Order of two Bloch levels at M in a hexagonal lattice with space group P622

A particle in the infinite continuum has H = −∇² + V, with

V = −0.8 C₁ − 0.4 C₂ + 0.3 C₃
C₁ = cos z
C₂ = cos 2x + cos 2y + cos(2x − 2y)
C₃ = [cos(3x − 2y) − cos(3x − y) − cos(2x − 3y) + cos(2x + y) + cos(x − 3y) − cos(x + 2y)] sin z

The coordinates are the phases bᵢ·r of the cell's reciprocal basis, so ∇² = ∂x² + ∂x∂y + ∂y² + 1.5∂z², with energies in units of ħ²b₁²/2m. Reciprocal vectors G = (h, j, l) have integer entries, and |G|² = h² + hj + j² + 1.5l².

At Bloch vector k = (1/2, 0, 0), sector A is even under (x, y, z) → (−x, −x + y, −z) and (−x, −y, z). Sector B is even under (x, x − y, −z), and odd under (−x, −x + y, −z). Bound their lowest levels, E_A and E_B, and Δ = E_B − E_A.

Bounds are rounded outwards (lower ones down, upper ones up), and each term in a sum's upper bound is rounded up. Percentages, and bounds on Δ for this V, come from the printed numbers.

Term by term V ≥ −(0.8×1 + 0.4×3 + 0.3×6) = −3.8, and subdividing the cell proves V ≥ v = −2.01.

Sector A has symmetrized waves of kinetic energy 0.25, 0.75, 1.75, …, of which eleven are needed.

function | kinetic energy t | mean square
f₁ = cos(x/2) | 0.25 | 1/2
f₂ = cos(x/2) cos z | 1.75 | 1/4
f₃ = cos(3x/2) | 2.25 | 1/2
f₄ = cos(3x/2 − 2y) + cos(x/2 − 2y) | 3.25 | 1
f₅ = cos(5x/2 − 2y) + cos(x/2 + 2y) | 5.25 | 1
f₆ = cos(5x/2) | 6.25 | 1/2
f₇ = cos(5x/2 − y) sin z − cos(3x/2 + y) sin z | 6.25 | 1/2
f₈ = cos(5x/2 − 2y) sin z − cos(x/2 + 2y) sin z | 6.75 | 1/2
f₉ = cos(5x/2 − 3y) sin z − cos(x/2 − 3y) sin z | 9.25 | 1/2
f₁₀ = cos(7x/2 − 2y) sin z − cos(3x/2 + 2y) sin z | 10.75 | 1/2
f₁₁ = cos(7x/2 − y) sin z − cos(5x/2 + y) sin z | 11.25 | 1/2

C₁f₁ = f₂
C₂f₁ = (1/2) f₃ + (1/2) f₄ + (1/2) f₅ + (1/2) f₆
C₃f₁ = −(1/2) f₇ + (1/2) f₈ − (1/2) f₉ + (1/2) f₁₀ − (1/2) f₁₁
Vf₁ = −0.8 f₂ − 0.2 f₃ − 0.2 f₄ − 0.2 f₅ − 0.2 f₆ − 0.15 f₇ + 0.15 f₈ − 0.15 f₉ + 0.15 f₁₀ − 0.15 f₁₁

So f₁ has energy θ = 0.25, and squared couplings (after normalization) w₂ = 0.8²/2 = 0.32, w₃ = 0.2² = 0.04, w₄ = 0.2²×2 = 0.08, w₅ = 0.2²×2 = 0.08, w₆ = 0.2² = 0.04, w₇ = 0.15² = 0.0225, w₈ = 0.15² = 0.0225, w₉ = 0.15² = 0.0225, w₁₀ = 0.15² = 0.0225 and w₁₁ = 0.15² = 0.0225. W = V − v is nonnegative with mean 2.01 in f₁, so Cauchy–Schwarz gives W ≥ |Wf₁⟩⟨Wf₁|/⟨f₁, Wf₁⟩ (Aronszajn). This rank-one term lifts the lowest level of −∇² + v from −1.76 to at least E, for any E between that and the next level, −1.26, at which Σ w/(t + v − E) ≤ 2.01²/(E + 1.76) − 2.01. At E = −1.27 the left side is 0.32/1.01 + 0.04/1.51 + 0.08/2.51 + 0.08/4.51 + 0.0625/5.51 + 0.0225/6.01 + 0.0225/8.51 + 0.0225/10.01 + 0.0225/10.51 ≤ 0.317 + 0.027 + 0.032 + 0.018 + 0.012 + 0.004 + 0.003 + 0.003 + 0.003 = 0.419 and the right is at least 6.235, so E_A ≥ −1.27. V averages 0 in f₂, so f₁ + u f₂ has energy (0.25 − 0.8 u + 0.875 u²)/(1 + 0.5 u²), and u = 0.47 gives E_A ≤ 0.07.

Sector B starts at t = 0.25, 1.75, 1.75, …, of which twelve are needed.

function | t | mean square
g₁ = sin(x/2) | 0.25 | 1/2
g₂ = sin(x/2) cos z | 1.75 | 1/4
g₃ = sin(3x/2) | 2.25 | 1/2
g₄ = sin(3x/2 − 2y) − sin(x/2 − 2y) | 3.25 | 1
g₅ = sin(5x/2 − 2y) + sin(x/2 + 2y) | 5.25 | 1
g₆ = sin(5x/2) | 6.25 | 1/2
g₇ = sin(5x/2 − y) sin z − sin(3x/2 + y) sin z | 6.25 | 1/2
g₈ = sin(5x/2 − 2y) sin z − sin(x/2 + 2y) sin z | 6.75 | 1/2
g₉ = sin(3x/2 − 3y) sin z | 8.25 | 1/4
g₁₀ = sin(5x/2 − 3y) sin z + sin(x/2 − 3y) sin z | 9.25 | 1/2
g₁₁ = sin(7x/2 − 2y) sin z − sin(3x/2 + 2y) sin z | 10.75 | 1/2
g₁₂ = sin(7x/2 − y) sin z − sin(5x/2 + y) sin z | 11.25 | 1/2

C₁g₁ = g₂
C₂g₁ = −(1/2) g₃ − (1/2) g₄ + (1/2) g₅ + (1/2) g₆
C₃g₁ = (1/2) g₇ − (1/2) g₈ + g₉ − (1/2) g₁₀ + (1/2) g₁₁ − (1/2) g₁₂
Vg₁ = −0.8 g₂ + 0.2 g₃ + 0.2 g₄ − 0.2 g₅ − 0.2 g₆ + 0.15 g₇ − 0.15 g₈ + 0.3 g₉ − 0.15 g₁₀ + 0.15 g₁₁ − 0.15 g₁₂

Here θ = 0.25, and w₂ = 0.8²/2 = 0.32, w₃ = 0.2² = 0.04, w₄ = 0.2²×2 = 0.08, w₅ = 0.2²×2 = 0.08, w₆ = 0.2² = 0.04, w₇ = 0.15² = 0.0225, w₈ = 0.15² = 0.0225, w₉ = 0.3²/2 = 0.045, w₁₀ = 0.15² = 0.0225, w₁₁ = 0.15² = 0.0225 and w₁₂ = 0.15² = 0.0225. Now W has mean 2.01, and E = −0.54 lies between −1.76 and −0.26. The sum is 0.32/0.28 + 0.04/0.78 + 0.08/1.78 + 0.08/3.78 + 0.0625/4.78 + 0.0225/5.28 + 0.045/6.78 + 0.0225/7.78 + 0.0225/9.28 + 0.0225/9.78 ≤ 1.143 + 0.052 + 0.045 + 0.022 + 0.014 + 0.005 + 0.007 + 0.003 + 0.003 + 0.003 = 1.297, against 2.01²/1.22 − 2.01 ≥ 1.301, so E_B ≥ −0.54. V averages 0 in g₂, so g₁ + u g₂ has energy (0.25 − 0.8 u + 0.875 u²)/(1 + 0.5 u²), and u = 0.47 gives E_B ≤ 0.07.

So far −0.61 ≤ Δ ≤ 1.34, which leaves the order open. Now let P project on a sector's n functions of least kinetic energy, listed above or not. Ritz's upper bound ignores the rest. Schur's lower bound keeps the couplings to them, but lowers V to −2.01 among them. Aronszajn's lowers W = V + 2.01 ≥ 0 to WP(PWP)⁻¹PW, and also bounds the second level, which Temple's inequality needs.

sector | n | Ritz (upper) | Schur | Aronszajn | Temple | (upper − best lower)/splitting | time
A | 1 | 0.25 | −1.27 | −1.27 | no bound | 2.4×10⁴% | 5 ms
A | 4 | 0.07 | −0.17 | −0.13 | no bound | 3214% | 5 ms
A | 9 | 0.018 | −0.053 | −0.047 | −0.713 | 1045% | 6 ms
A | 22 | −0.0235 | −0.0327 | −0.0325 | −0.1953 | 145% | 9 ms
A | 49 | −0.03044 | −0.03101 | −0.03100 | −0.04775 | 9.0% | 16 ms
A | 112 | −0.030916 | −0.030939 | −0.030939 | −0.032111 | 0.37% | 52 ms
A | 223 | −0.03093683 | −0.03093703 | −0.03093703 | −0.03095329 | 0.0032% | 0.2 s
B | 1 | 0.25 | −0.67 | −0.54 | no bound | 1.3×10⁴% | 5 ms
B | 3 | 0.07 | −0.15 | −0.13 | −2.21 | 3214% | 4 ms
B | 8 | 0.018 | −0.063 | −0.055 | −0.215 | 1173% | 6 ms
B | 20 | −0.023 | −0.041 | −0.041 | −0.097 | 289% | 9 ms
B | 46 | −0.03631 | −0.03729 | −0.03727 | −0.04358 | 15% | 16 ms
B | 103 | −0.037126 | −0.037162 | −0.037162 | −0.037595 | 0.58% | 47 ms
B | 220 | −0.03715862 | −0.03715891 | −0.03715891 | −0.03716447 | 0.0047% | 0.2 s

Hence −0.00622208 ≤ Δ ≤ −0.00622159, and B is lower. The table's percentages take the splitting as 0.006221835. Among all the levels at this k (uncertified), E_A is band 2 and E_B is band 1.

First-order perturbation theory gives Δ = 0, missing the splitting. Second order gives 0.25 − 0.32/1.5 − 0.04/2 − 0.08/3 − 0.08/5 − 0.0625/6 − 0.0225/6.5 − 0.0225/9 − 0.0225/10.5 − 0.0225/11 ≈ −0.04657 for A, which is provably too low, by about 251% of |Δ|. For B it gives 0.25 − 0.32/1.5 − 0.04/2 − 0.08/3 − 0.08/5 − 0.0625/6 − 0.0225/6.5 − 0.045/8 − 0.0225/9 − 0.0225/10.5 − 0.0225/11 ≈ −0.05219, which is provably too low, by about 242% of |Δ|.

By Hellmann–Feynman, ⟨C⟩ is a level's slope in that term's amplitude. Every term has mean 0 in f₁ and g₁. The means in the converged states are uncertified, and the last column is proved.

term | mean in state A | in state B | Δ without the term
C₁ | 0.43 | 0.43 | [−0.00693, −0.00691]
C₂ | 0.40 | 0.40 | [−0.00496, −0.00495]
C₃ | −0.08 | −0.12 | [−0.000001, 0.000001]